Shooting with a truncated series for a quadratic-plus-quartic potential in three dimensions

(a) A particle in three dimensions has H = −∇² + V with V = r⁴/10 + 4r² (ħ²/2m = 1). E₀ is its lowest energy. Enclose E₀ with a few terms of a Taylor series.
(b) As in (a), with V = r⁴/5 + 4r².

(a) The ground state has no node, so work among radial states. Here ∇²ψ = ψ″ + 2ψ′/r, with weight r².

Solve (H − E)Pφ = 0 by a series P = Σcₙrⁿ with c₀ = 1, and cut it off, leaving (H − E)Pφ = Rφ. If P > 0 and R ≥ 0, Barta's inequality gives E₀ ≥ E. If R ≤ 0 up to a first zero of P, then Pφ cut off there is a trial state, and E₀ ≤ E.

With E = 6 and φ = e^(−r²), n(n + 1)cₙ = (4n − 8)cₙ₋₂ + (1/10)cₙ₋₆. So c₂ = 0/6 = 0 and c₄ = 0/20 = 0. Stopping there,
  P = 1 > 0
  R = r⁴/10 ≥ 0
so E₀ ≥ 6.

With E = 61/10 and φ = e^(−r²), n(n + 1)cₙ = (4n − 81/10)cₙ₋₂ + (1/10)cₙ₋₆. So c₂ = (−1/10)/6 = −1/60 and c₄ = (−79/600)/20 = −79/12000. Stopping there,
  P(4) = 1 − 4/15 − 632/375 < 0
  −R = 79r⁸/120000 + r⁶/600 + 187r⁴/40000 ≥ 0 up to r = 4
so E₀ ≤ 61/10 = 6.1.

So 6.000 ≤ E₀ ≤ 6.100, a gap of 1.6% of the zero-point energy. Numerically (uncertified) E₀ ≈ 6.0907. On the same scale the lower bound misses it by 1.5%, and the upper by 0.15%.

(b) With E = 61/10 and φ = e^(−3r²/4), n(n + 1)cₙ = (3n − 38/5)cₙ₋₂ + (7/4)cₙ₋₄ + (1/5)cₙ₋₆. So c₂ = (−8/5)/6 = −4/15 and c₄ = (−88/75 + 7/4)/20 = 173/6000. Stopping there,
  P = 173r⁴/6000 − 4r²/15 + 1 = (4/225)(r² − 15/2)² + 199r⁴/18000 > 0
  R = 173r⁸/30000 − 23r⁶/8000 + 83r⁴/2500 = (173/30000)r⁴(r² − 2)² + 2423r⁶/120000 + 19r⁴/1875 ≥ 0
so E₀ ≥ 61/10 = 6.1.

With E = 31/5 and φ = e^(−r²), n(n + 1)cₙ = (4n − 41/5)cₙ₋₂ + (1/5)cₙ₋₆. So c₂ = (−1/5)/6 = −1/30 and c₄ = (−13/50)/20 = −13/1000. Stopping there,
  P(4) = 1 − 8/15 − 416/125 < 0
  −R = 13r⁸/5000 + r⁶/150 + 27r⁴/5000 ≥ 0 up to r = 4
so E₀ ≤ 31/5 = 6.2.

So 6.100 ≤ E₀ ≤ 6.200, a gap of 1.6% of the zero-point energy. Numerically (uncertified) E₀ ≈ 6.1762. On the same scale the lower bound misses it by 1.2%, and the upper by 0.39%.